# Bounds from the two-particle reduced Hamiltonian: 7 electrons in 6 orbitals of the radical [CH2]B=O with its C–B bond stretched to 2.30 Å

The radical CH₂BO (SMILES [CH2]B=O), with its C–B bond stretched from 1.49 to 2.30 Å. It lies in the yz plane. Bond lengths in Å: B–O 1.20. We keep 7 electrons in 6 localized ROHF/cc-pVDZ orbitals of the doublet, and freeze the other 14. Filled in the mean field: 1 = sp(O), 2 = πy(B–O), 3 = σ(C–B). Half filled: 4 = px(C). Empty: 5 = σ*(C–B), 6 = πy*(B–O).

H = Σ h_pq E_pq + ½ Σ (pq|rs) (E_pq E_rs − δ_qr E_ps), where E_pq = a†_p↑ a_q↑ + a†_p↓ a_q↓. It is defined by these rounded integrals, in units of 10 millihartree, with h_pq = h_qp and (pq|rs) = (qp|rs) = (rs|pq). Any others are zero.
h11 = −335, h22 = −299, h33 = −224, h44 = −176, h55 = −198, h66 = −224, h13 = 3, h15 = 8, h26 = 36, h35 = 11
(11|11) = 87, (11|22) = 62, (11|33) = 21, (11|44) = 14, (11|55) = 21, (11|66) = 43, (22|22) = 64, (22|33) = 25, (22|44) = 16, (22|55) = 25, (22|66) = 47, (33|33) = 48, (33|44) = 38, (33|55) = 48, (33|66) = 34, (44|44) = 55, (44|55) = 43, (44|66) = 20, (55|55) = 52, (55|66) = 34, (66|66) = 48
(12|12) = 6, (15|15) = 1, (16|16) = 3, (26|26) = 12, (34|34) = 2, (35|35) = 14, (36|36) = 3, (45|45) = 2, (56|56) = 3
(11|15) = −5, (11|26) = −19, (11|35) = −5, (22|13) = −1, (22|15) = −3, (22|26) = −13, (22|35) = −7, (33|15) = 1, (33|26) = 5, (33|35) = 1, (44|13) = 1, (44|15) = 1, (44|26) = 2, (44|35) = 13, (55|15) = 1, (55|26) = 5, (55|35) = 4, (66|13) = −1, (66|15) = −1, (66|35) = −10
(12|16) = −4, (13|35) = 1, (15|26) = 2, (15|35) = 1, (16|36) = −1, (16|56) = 1, (23|36) = 1, (23|56) = −1, (25|36) = −1, (25|56) = 1, (26|35) = −2, (34|45) = 2, (36|56) = −3

Proved bounds are rounded outwards, and the gaps between them come from the printed numbers. Means, estimates and other approximate numbers below are rounded one at a time, so a list of them can miss its exact total in the last digit, and one that shows as zero may just be small. The bounds and gains that are used to compare choices come from unrounded coefficients, so a proof with rounded ones can differ from them. Choices that are combined are tuned again together, so their gains do not simply add.

The aim is to bound the lowest energy E of 7 electrons from below, with a proof that diagonalizes only a two-particle matrix.

## A trial state

H is small enough to diagonalize numerically, so we use the ground state and its energy to choose a short trial state, allowing up to nine configurations and 36 determinants in all. For an upper bound, mix these configurations, where |22↑↓↑0⟩ means a†_1↑ a†_1↓ a†_2↑ a†_2↓ a†_3↑ a†_4↓ a†_5↑ acting on the vacuum, and so on:
φ1 = |222↑00⟩
φ2 = |220↑20⟩
φ3 = |202↑02⟩
φ4 = |22↑↑↓0⟩ − 2|22↑↓↑0⟩ + |22↓↑↑0⟩
φ5 = |2↑↓↑↑↓⟩ − |2↑↓↑↓↑⟩ − |2↓↑↑↑↓⟩ + |2↓↑↑↓↑⟩
φ6 = |200↑22⟩
φ7 = |2↑2↑0↓⟩ − |2↓2↑0↑⟩
φ8 = |↑↑2↑↓↓⟩ − |↑↓2↑↓↑⟩ − |↓↑2↑↑↓⟩ + |↓↓2↑↑↑⟩
φ9 = |220↑02⟩
The determinant |222↑00⟩ has the energy −2·335 − 2·299 − 2·224 − 176 + 87 + 64 + 48 + 4·62 + 4·21 + 2·14 + 4·25 + 2·16 + 2·38 − 2·6 − 2 = −1139. By the Slater–Condon rules, the lower triangle of ⟨φi|H + 1139|φj⟩ is
φ1: 0
φ2: 14, 64
φ3: 12, 0, 102
φ4: −6, 6, 0, 120
φ5: 6, 0, 0, 0, 254
φ6: 0, 12, 14, 0, 6, 166
φ7: 0, 0, −26, 0, −12, 0, 108
φ8: −8, 0, −8, 0, 2, 0, 2, 604
φ9: 3, 3, 0, 0, −2, 0, 2, 0, 112
Take ψ = 100 φ1 − 21 φ2 − 12 φ3 + 5 φ4 − 2 φ5 + 3 φ6 − 3 φ7 + φ8 − 2 φ9. Then ⟨ψ|H + 1139|ψ⟩ = −53790 and ⟨ψ|ψ⟩ = 10786, so E ≤ −1139 − 53790/10786 ≤ −1143.98.

## Putting every pair in the lowest pair state

Each of N particles belongs to N − 1 pairs, so H is the sum over all pairs of M/(N − 1), where M = h(1) + h(2) + (N − 1) v(1, 2) is Coleman's reduced Hamiltonian for two particles, and v is the repulsion. If M's lowest eigenvalue is m, then M − m is a sum of projectors on pair states, each of which contributes the square of an operator that removes a pair. There are N(N − 1)/2 pairs, so E ≥ N m/2.

Write s12 for the singlet pair state of orbitals 1 and 2, t12 for their triplets, and so on. The diagonal of M is 2 h_pp + (N − 1)(pp|pp) for s_pp, and h_pp + h_qq + (N − 1)((pp|qq) ± (pq|pq)) for s_pq and t_pq. All eigenvalues below include the off-diagonal elements too, and were bounded in exact arithmetic.

With N = 7 electrons, the diagonal is
s11 −148, s12 −226, s13 −433, s14 −427, s15 −401, s16 −283, s22 −214, s23 −373, s24 −379, s25 −347, s26 −169, s33 −160, s34 −160, s35 −50, s36 −226, s44 −22, s45 −104, s46 −280, s55 −84, s56 −200, s66 −160
t12 −298, t13 −433, t14 −427, t15 −413, t16 −319, t23 −373, t24 −379, t25 −347, t26 −313, t34 −184, t35 −218, t36 −262, t45 −128, t46 −280, t56 −236
Its lowest singlet and triplet eigenvalues are at least −444 and −444.79, so E ≥ −3.5·444.79 = −1556.765.

The same can be done with the 5 holes. The completely filled state has the energy −686. Holes repel each other as electrons do, and their one-particle matrix is minus the Fock matrix of that state, h′_pq = −h_pq − Σ_r (2 (pq|rr) − (pr|rq)):
h′11 = −64, h′22 = −97, h′33 = −137, h′44 = −137, h′55 = −176, h′66 = −159, h′13 = −1, h′15 = 2, h′26 = −11, h′35 = 1

With N = 5 holes, the diagonal is
s11 220, s12 111, s13 −117, s14 −145, s15 −152, s16 −39, s22 62, s23 −134, s24 −170, s25 −173, s26 −20, s33 −82, s34 −114, s35 −65, s36 −148, s44 −54, s45 −133, s46 −216, s55 −144, s56 −187, s66 −126
t12 63, t13 −117, t14 −145, t15 −160, t16 −63, t23 −134, t24 −170, t25 −173, t26 −116, t34 −130, t35 −177, t36 −172, t45 −149, t46 −216, t56 −211
Its lowest singlet and triplet eigenvalues are at least −222.62 and −225.28, so E ≥ −686 − 2.5·225.28 = −1249.2.

Holes do better, so go on with holes. The bound is still about 105.2 below the upper bound.

## Limits on how the pairs can be distributed

From now on let s12 and t12 also stand for the mean numbers of hole pairs in those states, and n1 for the mean number of holes in orbital 1. Counting pairs gives 4 n1 = 2 s11 + Σ_q (s1q + t1q), over q ≠ 1. The bound lets all 10 pairs sit in one state, which fermions can't do. None of these quantities can be negative:
- 4 − Σ s, summed over all singlet states, which is half the excess of the total spin squared over its least value.
- 1 − n_p + s_pp, 2 − n_p − n_q + 2 s_pq and 6 − 3 n_p − 3 n_q + 2 t_pq, from squaring the operators that add a pair of holes (the D condition).
- n_p − 2 s_pp, n_p + s_pq − t_pq and 3 n_p − 3 s_pq − t_pq, from squaring the operators that flip a spin in p, or move a particle from p to q without or with a spin matrix (the G condition).
Subtracting any positive multiples of them from H only lowers it, and changes only the diagonal of M and a constant. Subtracting x s_pq or x t_pq lowers that element by 4x, and subtracting x n_p lowers each element by x for each of its particles in p.

Optimizing all 103 quantities together shows that they could raise the bound to about −1195.85 (computed, not proved), and we look for a short proof that comes close to that. We add a few quantities at a time, and stop when the rest would close little of the gap to the upper bound.

## Round 1

The bound so far would be reached by about these numbers of pairs, after sharing out any under 0.1 among the rest:
t36 = 2.02, t56 = 7.98
They imply n ≈ (0.00, 0.00, 0.51, 0.00, 2.00, 2.50), against (0.00, 0.03, 0.10, 1.00, 1.90, 1.97) in ψ. That puts more than two holes in orbital 6. By itself a quantity can help only if it is negative for these numbers, and it can be used most heavily if it is nearly zero in ψ. Each table has a selection of the quantities not yet subtracted. Of those that are clearly negative, it has up to seven that are most negative compared with their effect on M, and any with Σ s. Of those that are clearly positive, it has the one that is smallest in ψ. The last column is what each quantity would add alone, with the best multiples (computed, not proved).

| quantity | for these numbers | in ψ | gain |
| --- | --- | --- | --- |
| 4 − Σ s | 4.00 | 0.00 | 0.0 |
| 1 − n5 + s55 | −1.00 | 0.04 | 10.8 |
| 1 − n6 + s66 | −1.50 | 0.01 | 40.6 |
| 6 − 3 n1 − 3 n6 + 2 t16 | −1.50 | 0.10 | 14.4 |
| n3 + s36 − t36 | −1.52 | 0.00 | 1.8 |
| 2 − n5 − n6 + 2 s56 | −2.50 | 0.00 | 1.2 |
| n5 + s56 − t56 | −5.99 | 0.03 | 2.7 |
| n6 + s56 − t56 | −5.48 | 0.10 | 2.4 |

Optimizing these together, and leaving out those that add little, leads us to subtract
3(4 − Σ s) + 5.2(1 − n5 + s55) + 27.5(1 − n6 + s66) + 2.6(n5 + s56 − t56)

This leaves the constant 44.7 to pay, and the diagonal of M becomes
s11 232, s12 123, s13 −105, s14 −133, s15 −137.4, s16 0.5, s22 74, s23 −122, s24 −158, s25 −158.4, s26 19.5, s33 −70, s34 −102, s35 −50.4, s36 −108.5, s44 −42, s45 −118.4, s46 −176.5, s55 −147.6, s56 −155.3, s66 −169
t12 63, t13 −117, t14 −145, t15 −157.4, t16 −35.5, t23 −134, t24 −170, t25 −170.4, t26 −88.5, t34 −130, t35 −174.4, t36 −144.5, t45 −146.4, t46 −188.5, t56 −170.5
Its lowest singlet and triplet eigenvalues are at least −189.01 and −188.98, so E ≥ −686 − 2.5·189.01 − 44.7 = −1203.225.

## Round 2

The bound so far would be reached by about these numbers of pairs, after sharing out any under 0.1 among the rest:
s36 = 0.48, s55 = 0.8, s56 = 1.32, s66 = 1.24, t23 = 0.24, t25 = 1.12, t36 = 1.08, t46 = 0.57, t56 = 3.15
They imply n ≈ (0.00, 0.34, 0.45, 0.14, 1.80, 2.27).

| quantity | for these numbers | in ψ | gain |
| --- | --- | --- | --- |
| 1 − n4 + s44 | 0.86 | 0.00 | 0.0 |
| 6 − 3 n1 − 3 n6 + 2 t16 | −0.81 | 0.10 | 0.1 |
| n2 + s25 − t25 | −0.78 | 0.00 | 0.7 |
| 2 − n2 − n6 + 2 s26 | −0.61 | 0.01 | 2.9 |
| 6 − 3 n2 − 3 n6 + 2 t26 | −1.83 | 0.00 | 3.0 |
| 6 − 3 n3 − 3 n5 + 2 t35 | −0.74 | 0.03 | 0.1 |
| 3 n3 − 3 s36 − t36 | −1.17 | 0.01 | 1.7 |
| 3 n5 − 3 s56 − t56 | −1.72 | 0.09 | 1.0 |

Optimizing these together with the ones subtracted earlier, and leaving out those that add little, leads us to subtract, in all,
3(1 − n5 + s55) + 26.2(1 − n6 + s66) + 3.5(6 − 3 n2 − 3 n6 + 2 t26) + 2(6 − 3 n3 − 3 n5 + 2 t35) + 0.4(n5 + s56 − t56)

This leaves the constant 62.2 to pay, and the diagonal of M becomes
s11 220, s12 121.5, s13 −111, s14 −145, s15 −143.4, s16 −2.3, s22 83, s23 −117.5, s24 −159.5, s25 −153.9, s26 27.2, s33 −70, s34 −108, s35 −50.4, s36 −105.3, s44 −54, s45 −124.4, s46 −179.3, s55 −138.8, s56 −143.3, s66 −157.4
t12 73.5, t13 −111, t14 −145, t15 −151.4, t16 −26.3, t23 −117.5, t24 −159.5, t25 −153.9, t26 −96.8, t34 −124, t35 −178.4, t36 −129.3, t45 −140.4, t46 −179.3, t56 −164.1
Its lowest singlet and triplet eigenvalues are at least −179.76 and −179.8, so E ≥ −686 − 2.5·179.8 − 62.2 = −1197.7.

## Where the slack is

As we saw, all the quantities together give about −1195.85. They only change the diagonal of M. The full D, Q and G conditions, whose squares also mix different orbitals, would give about −1144.76 with the same limit on the spin (both computed, not proved).

The lower bound is at most 53.72 below the upper bound. Evaluating each nonnegative part in ψ shows where that slack lies.

| part | slack |
| --- | --- |
| 3(1 − n5 + s55) | 0.13 |
| 26.2(1 − n6 + s66) | 0.38 |
| 3.5(6 − 3 n2 − 3 n6 + 2 t26) | 0.02 |
| 2(6 − 3 n3 − 3 n5 + 2 t35) | 0.06 |
| 0.4(n5 + s56 − t56) | 0.01 |
| the pairs above the lowest eigenvalue of M | 53.12 |

## Result

So −1197.70 ≤ E ≤ −1143.98 is proved for this Hamiltonian. The window is 53.72 wide (about 537 millihartree). Diagonalizing in floating point gives E ≈ −1144.22, which isn't part of the proof.

# The same method for 7 electrons in 6 orbitals of the radical [CH2]B=O with its C–B bond stretched to 1.70 Å

The radical CH₂BO (SMILES [CH2]B=O), with its C–B bond stretched from 1.49 to 1.70 Å. It lies in the yz plane. Bond lengths in Å: B–O 1.20. We keep 7 electrons in 6 localized ROHF/cc-pVDZ orbitals of the doublet, and freeze the other 14. Filled in the mean field: 1 = sp(O), 2 = πy(B–O), 3 = σ(C–B). Half filled: 4 = px(C). Empty: 5 = σ*(C–B), 6 = πy*(B–O).

H = Σ h_pq E_pq + ½ Σ (pq|rs) (E_pq E_rs − δ_qr E_ps), where E_pq = a†_p↑ a_q↑ + a†_p↓ a_q↓. It is defined by these rounded integrals, in units of 10 millihartree, with h_pq = h_qp and (pq|rs) = (qp|rs) = (rs|pq). Any others are zero.
h11 = −341, h22 = −308, h33 = −273, h44 = −204, h55 = −198, h66 = −238, h13 = 1, h15 = 8, h26 = 33, h35 = 6
(11|11) = 87, (11|22) = 62, (11|33) = 22, (11|44) = 18, (11|55) = 24, (11|66) = 43, (22|22) = 64, (22|33) = 27, (22|44) = 20, (22|55) = 29, (22|66) = 47, (33|33) = 62, (33|44) = 45, (33|55) = 58, (33|66) = 38, (44|44) = 52, (44|55) = 45, (44|66) = 26, (55|55) = 59, (55|66) = 39, (66|66) = 48
(12|12) = 6, (16|16) = 3, (26|26) = 12, (34|34) = 4, (35|35) = 14, (36|36) = 3, (45|45) = 2, (56|56) = 3
(11|15) = −5, (11|26) = −19, (11|35) = −4, (22|15) = −3, (22|26) = −13, (22|35) = −5, (33|13) = 1, (33|15) = 1, (33|26) = 6, (33|35) = 3, (44|13) = 1, (44|15) = 1, (44|26) = 3, (44|35) = 10, (55|13) = 1, (55|15) = 1, (55|26) = 6, (55|35) = 4, (66|15) = −1, (66|26) = −1, (66|35) = −8
(12|16) = −4, (13|35) = 1, (15|26) = 2, (15|35) = 1, (16|36) = −1, (16|56) = 1, (23|36) = 1, (23|56) = −1, (25|36) = −1, (25|56) = 1, (26|35) = −2, (34|45) = 2, (36|56) = −3

The aim is to bound the lowest energy E of 7 electrons from below, with a proof that diagonalizes only a two-particle matrix.

## A trial state

H is small enough to diagonalize numerically, so we use the ground state and its energy to choose a short trial state, allowing up to nine configurations and 36 determinants in all. For an upper bound, mix these configurations, where |22↑↓↑0⟩ means a†_1↑ a†_1↓ a†_2↑ a†_2↓ a†_3↑ a†_4↓ a†_5↑ acting on the vacuum, and so on:
φ1 = |222↑00⟩
φ2 = |202↑02⟩
φ3 = |220↑20⟩
φ4 = |22↑↑↓0⟩ − 2|22↑↓↑0⟩ + |22↓↑↑0⟩
φ5 = |2↑↓↑↑↓⟩ − |2↑↓↑↓↑⟩ − |2↓↑↑↑↓⟩ + |2↓↑↑↓↑⟩
φ6 = |2↑2↑0↓⟩ − |2↓2↑0↑⟩
φ7 = |↑↑2↑↓↓⟩ − |↑↓2↑↓↑⟩ − |↓↑2↑↑↓⟩ + |↓↓2↑↑↑⟩
The determinant |222↑00⟩ has the energy −2·341 − 2·308 − 2·273 − 204 + 87 + 64 + 62 + 4·62 + 4·22 + 2·18 + 4·27 + 2·20 + 2·45 − 2·6 − 4 = −1241. By the Slater–Condon rules, the lower triangle of ⟨φi|H + 1241|φj⟩ is
φ1: 0
φ2: 12, 104
φ3: 14, 0, 165
φ4: −6, 0, 6, 432
φ5: 6, 0, 0, 0, 454
φ6: 0, −24, 0, 0, −12, 110
φ7: −8, −8, 0, 0, −2, 2, 740
Take ψ = 100 φ1 − 12 φ2 − 8 φ3 + φ4 − φ5 − 3 φ6 + φ7. Then ⟨ψ|H + 1241|ψ⟩ = −28760 and ⟨ψ|ψ⟩ = 10240, so E ≤ −1241 − 28760/10240 ≤ −1243.80.

## Putting every pair in the lowest pair state

All eigenvalues below include the off-diagonal elements too, and were bounded in exact arithmetic.

With N = 7 electrons, the diagonal is
s11 −160, s12 −241, s13 −482, s14 −437, s15 −395, s16 −303, s22 −232, s23 −419, s24 −392, s25 −332, s26 −192, s33 −174, s34 −183, s35 −39, s36 −265, s44 −96, s45 −120, s46 −286, s55 −42, s56 −184, s66 −188
t12 −313, t13 −482, t14 −437, t15 −395, t16 −339, t23 −419, t24 −392, t25 −332, t26 −336, t34 −231, t35 −207, t36 −301, t45 −144, t46 −286, t56 −220
Its lowest singlet and triplet eigenvalues are at least −487.35 and −485.79, so E ≥ −3.5·487.35 = −1705.725.

The same can be done with the 5 holes. The completely filled state has the energy −674. Holes repel each other as electrons do, and their one-particle matrix is minus the Fock matrix of that state, h′_pq = −h_pq − Σ_r (2 (pq|rr) − (pr|rq)):
h′11 = −75, h′22 = −108, h′33 = −148, h′44 = −150, h′55 = −232, h′66 = −175, h′13 = −6, h′15 = 2, h′26 = −13

With N = 5 holes, the diagonal is
s11 198, s12 89, s13 −135, s14 −153, s15 −211, s16 −66, s22 40, s23 −148, s24 −178, s25 −224, s26 −47, s33 −48, s34 −102, s35 −92, s36 −159, s44 −92, s45 −194, s46 −221, s55 −228, s56 −239, s66 −158
t12 41, t13 −135, t14 −153, t15 −211, t16 −90, t23 −148, t24 −178, t25 −224, t26 −143, t34 −134, t35 −204, t36 −183, t45 −210, t46 −221, t56 −263
Its lowest singlet and triplet eigenvalues are at least −261.03 and −268.95, so E ≥ −674 − 2.5·268.95 = −1346.375.

Holes do better, so go on with holes. The bound is still about 102.6 below the upper bound.

## Limits on how the pairs can be distributed

From now on let s12 and t12 also stand for the mean numbers of hole pairs in those states, and n1 for the mean number of holes in orbital 1. Counting pairs gives 4 n1 = 2 s11 + Σ_q (s1q + t1q), over q ≠ 1. None of these quantities can be negative:
- 4 − Σ s, summed over all singlet states, which is half the excess of the total spin squared over its least value.
- 1 − n_p + s_pp, 2 − n_p − n_q + 2 s_pq and 6 − 3 n_p − 3 n_q + 2 t_pq, from squaring the operators that add a pair of holes (the D condition).
- n_p − 2 s_pp, n_p + s_pq − t_pq and 3 n_p − 3 s_pq − t_pq, from squaring the operators that flip a spin in p, or move a particle from p to q without or with a spin matrix (the G condition).
Subtracting x s_pq or x t_pq lowers that element by 4x, and subtracting x n_p lowers each element by x for each of its particles in p.

Optimizing all 103 quantities together shows that they could raise the bound to about −1275.40 (computed, not proved), and we look for a short proof that comes close to that.

## Round 1

The bound so far would be reached by about these numbers of pairs, after sharing out any under 0.1 among the rest:
t25 = 0.21, t36 = 0.48, t56 = 9.31
They imply n ≈ (0.00, 0.05, 0.12, 0.00, 2.38, 2.45), against (0.00, 0.03, 0.01, 1.00, 1.99, 1.97) in ψ. That puts more than two holes in orbitals 5 and 6. The last column is what each quantity would add alone, with the best multiples (computed, not proved).

| quantity | for these numbers | in ψ | gain |
| --- | --- | --- | --- |
| 4 − Σ s | 4.00 | 0.00 | 0.0 |
| 1 − n5 + s55 | −1.38 | 0.01 | 10.1 |
| 1 − n6 + s66 | −1.45 | 0.01 | 27.5 |
| 6 − 3 n2 − 3 n6 + 2 t26 | −1.50 | 0.00 | 10.2 |
| 6 − 3 n3 − 3 n5 + 2 t35 | −1.50 | 0.00 | 19.1 |
| 2 − n5 − n6 + 2 s56 | −2.83 | 0.00 | 3.3 |
| n5 + s56 − t56 | −6.93 | 0.03 | 7.9 |
| n6 + s56 − t56 | −6.86 | 0.01 | 7.8 |

Optimizing these together, and leaving out those that add little, leads us to subtract
10.4(1 − n5 + s55) + 13.2(1 − n6 + s66) + 9.8(6 − 3 n3 − 3 n5 + 2 t35) + (n6 + s56 − t56)

This leaves the constant 82.4 to pay, and the diagonal of M becomes
s11 198, s12 89, s13 −105.6, s14 −153, s15 −171.2, s16 −53.8, s22 40, s23 −118.6, s24 −178, s25 −184.2, s26 −34.8, s33 10.8, s34 −72.6, s35 −22.8, s36 −117.4, s44 −92, s45 −154.2, s46 −208.8, s55 −190, s56 −191, s66 −186.4
t12 41, t13 −105.6, t14 −153, t15 −171.2, t16 −77.8, t23 −118.6, t24 −178, t25 −184.2, t26 −130.8, t34 −104.6, t35 −213.2, t36 −141.4, t45 −170.2, t46 −208.8, t56 −207
Its lowest singlet and triplet eigenvalues are at least −214.56 and −214.36, so E ≥ −674 − 2.5·214.56 − 82.4 = −1292.8.

## Round 2

The bound so far would be reached by about these numbers of pairs, after sharing out any under 0.1 among the rest:
s25 = 0.21, s36 = 0.28, s55 = 1.59, s56 = 1.63, s66 = 0.71, t25 = 0.19, t35 = 1.79, t36 = 0.24, t56 = 3.36
They imply n ≈ (0.00, 0.10, 0.58, 0.00, 2.59, 1.73).

| quantity | for these numbers | in ψ | gain |
| --- | --- | --- | --- |
| 4 − Σ s | −0.42 | 0.00 | 1.7 |
| 1 − n4 + s44 | 1.00 | 0.00 | 0.0 |
| 6 − 3 n1 − 3 n5 + 2 t15 | −1.77 | 0.04 | 2.3 |
| 6 − 3 n2 − 3 n5 + 2 t25 | −1.69 | 0.04 | 1.9 |
| 2 − n3 − n5 + 2 s35 | −1.17 | 0.00 | 2.9 |
| n3 + s35 − t35 | −1.21 | 0.01 | 2.6 |
| 6 − 3 n4 − 3 n5 + 2 t45 | −1.77 | 0.02 | 5.1 |
| 3 n6 − 3 s56 − t56 | −3.05 | 0.04 | 3.8 |

Optimizing these together with the ones subtracted earlier, and leaving out those that add little, leads us to subtract, in all,
4.3(4 − Σ s) + 15.5(1 − n5 + s55) + 13.5(1 − n6 + s66) + 7.9(6 − 3 n3 − 3 n5 + 2 t35) + 5.7(6 − 3 n4 − 3 n5 + 2 t45) + 3.4(n6 + s56 − t56)

This leaves the constant 127.8 to pay, and the diagonal of M becomes
s11 215.2, s12 106.2, s13 −94.1, s14 −118.7, s15 −137.5, s16 −38.7, s22 57.2, s23 −107.1, s24 −143.7, s25 −150.5, s26 −19.7, s33 16.6, s34 −44, s35 5.2, s36 −108, s44 −40.6, s45 −103.4, s46 −176.6, s55 −160.2, s56 −169, s66 −174.6
t12 41, t13 −111.3, t14 −135.9, t15 −154.7, t16 −79.9, t23 −124.3, t24 −160.9, t25 −167.7, t26 −132.9, t34 −93.2, t35 −187.2, t36 −149.2, t45 −182.2, t46 −193.8, t56 −183
Its lowest singlet and triplet eigenvalues are at least −193.98 and −194, so E ≥ −674 − 2.5·194 − 127.8 = −1286.8.

## Round 3

The bound so far would be reached by about these numbers of pairs, after sharing out any under 0.1 among the rest:
s36 = 0.29, s55 = 0.74, s56 = 1.25, s66 = 1.63, t25 = 0.31, t36 = 0.74, t46 = 1.14, t56 = 3.9
They imply n ≈ (0.00, 0.08, 0.26, 0.29, 1.74, 2.65).

| quantity | for these numbers | in ψ | gain |
| --- | --- | --- | --- |
| 1 − n4 + s44 | 0.72 | 0.00 | 0.0 |
| 6 − 3 n1 − 3 n6 + 2 t16 | −1.94 | 0.09 | 2.8 |
| 6 − 3 n2 − 3 n6 + 2 t26 | −2.17 | 0.00 | 3.2 |
| 6 − 3 n3 − 3 n6 + 2 t36 | −1.23 | 0.09 | 3.2 |
| 2 − n4 − n6 + 2 s46 | −0.93 | 0.02 | 2.1 |
| n4 + s46 − t46 | −0.86 | 0.02 | 2.2 |
| n5 + s56 − t56 | −0.92 | 0.03 | 2.0 |
| 3 n5 − 3 s56 − t56 | −2.45 | 0.09 | 3.8 |

Optimizing these together with the ones subtracted earlier, and leaving out those that add little, leads us to subtract, in all,
11.9(1 − n5 + s55) + 5.3(1 − n6 + s66) + 9.2(6 − 3 n3 − 3 n5 + 2 t35) + 6.3(6 − 3 n4 − 3 n5 + 2 t45) + 2.2(3 n5 − 3 s56 − t56) + 2.7(n6 + s56 − t56)

This leaves the constant 110.2 to pay, and the diagonal of M becomes
s11 198, s12 89, s13 −107.4, s14 −134.1, s15 −159.2, s16 −63.4, s22 40, s23 −120.4, s24 −159.1, s25 −172.2, s26 −44.4, s33 7.2, s34 −55.5, s35 −12.6, s36 −128.8, s44 −54.2, s45 −123.3, s46 −199.5, s55 −172, s56 −169, s66 −174
t12 41, t13 −107.4, t14 −134.1, t15 −159.2, t16 −87.4, t23 −120.4, t24 −159.1, t25 −172.2, t26 −140.4, t34 −87.5, t35 −198.2, t36 −152.8, t45 −189.7, t46 −199.5, t56 −189
Its lowest singlet and triplet eigenvalues are at least −199.53 and −199.54, so E ≥ −674 − 2.5·199.54 − 110.2 = −1283.05.

## Round 4

This round allows every quantity subtracted earlier, including any since left out. With those, the best bound would be reached by about these numbers of pairs, after sharing out any under 0.1 among the rest:
s25 = 0.14, s36 = 0.38, s46 = 0.12, s55 = 1.15, s56 = 1.16, s66 = 0.88, t25 = 0.21, t35 = 0.99, t36 = 0.53, t45 = 0.78, t46 = 0.59, t56 = 3.07
They imply n ≈ (0.00, 0.09, 0.48, 0.37, 2.16, 1.90).

| quantity | for these numbers | in ψ | gain |
| --- | --- | --- | --- |
| 1 − n4 + s44 | 0.63 | 0.00 | 0.0 |
| 6 − 3 n1 − 3 n5 + 2 t15 | −0.49 | 0.04 | 0.3 |
| 6 − 3 n2 − 3 n5 + 2 t25 | −0.33 | 0.04 | 0.1 |
| 2 − n3 − n5 + 2 s35 | −0.64 | 0.00 | 1.4 |
| n3 + s35 − t35 | −0.52 | 0.01 | 0.8 |
| 2 − n4 − n5 + 2 s45 | −0.54 | 0.01 | 3.0 |
| n4 + s45 − t45 | −0.41 | 0.01 | 1.5 |
| 3 n6 − 3 s56 − t56 | −0.84 | 0.04 | 0.6 |

Optimizing these together with the ones subtracted earlier, and leaving out those that add little, leads us to subtract, in all,
6.3(1 − n5 + s55) + 3.8(1 − n6 + s66) + 3(2 − n3 − n5 + 2 s35) + 7.7(6 − 3 n3 − 3 n5 + 2 t35) + 6.8(2 − n4 − n5 + 2 s45) + 5.7(6 − 3 n4 − 3 n5 + 2 t45) + 4.3(3 n5 − 3 s56 − t56) + 4.6(n6 + s56 − t56)

This leaves the constant 110.1 to pay, and the diagonal of M becomes
s11 198, s12 89, s13 −108.9, s14 −129.1, s15 −167.6, s16 −66.8, s22 40, s23 −121.9, s24 −154.1, s25 −180.6, s26 −47.8, s33 4.2, s34 −52, s35 −46.5, s36 −133.7, s44 −44.2, s45 −181.1, s46 −197.9, s55 −166.4, s56 −163.2, s66 −174.8
t12 41, t13 −108.9, t14 −129.1, t15 −167.6, t16 −90.8, t23 −121.9, t24 −154.1, t25 −180.6, t26 −143.8, t34 −84, t35 −196.1, t36 −157.7, t45 −188.3, t46 −197.9, t56 −184.8
Its lowest singlet and triplet eigenvalues are at least −197.96 and −197.96, so E ≥ −674 − 2.5·197.96 − 110.1 = −1279.

## Where the slack is

As we saw, all the quantities together give about −1275.40. They only change the diagonal of M. The full D, Q and G conditions, whose squares also mix different orbitals, would give about −1244.36 with the same limit on the spin (both computed, not proved).

The lower bound is at most 35.20 below the upper bound.

| part | slack |
| --- | --- |
| 6.3(1 − n5 + s55) | 0.04 |
| 3.8(1 − n6 + s66) | 0.05 |
| 3(2 − n3 − n5 + 2 s35) | 0.00 |
| 7.7(6 − 3 n3 − 3 n5 + 2 t35) | 0.02 |
| 6.8(2 − n4 − n5 + 2 s45) | 0.05 |
| 5.7(6 − 3 n4 − 3 n5 + 2 t45) | 0.12 |
| 4.3(3 n5 − 3 s56 − t56) | 0.39 |
| 4.6(n6 + s56 − t56) | 0.06 |
| the pairs above the lowest eigenvalue of M | 34.46 |
| rounding of the total and of the rows above | 0.01 |

## Result

So −1279.00 ≤ E ≤ −1243.80 is proved for this Hamiltonian. The window is 35.20 wide (about 352 millihartree). Diagonalizing in floating point gives E ≈ −1244.02, which isn't part of the proof.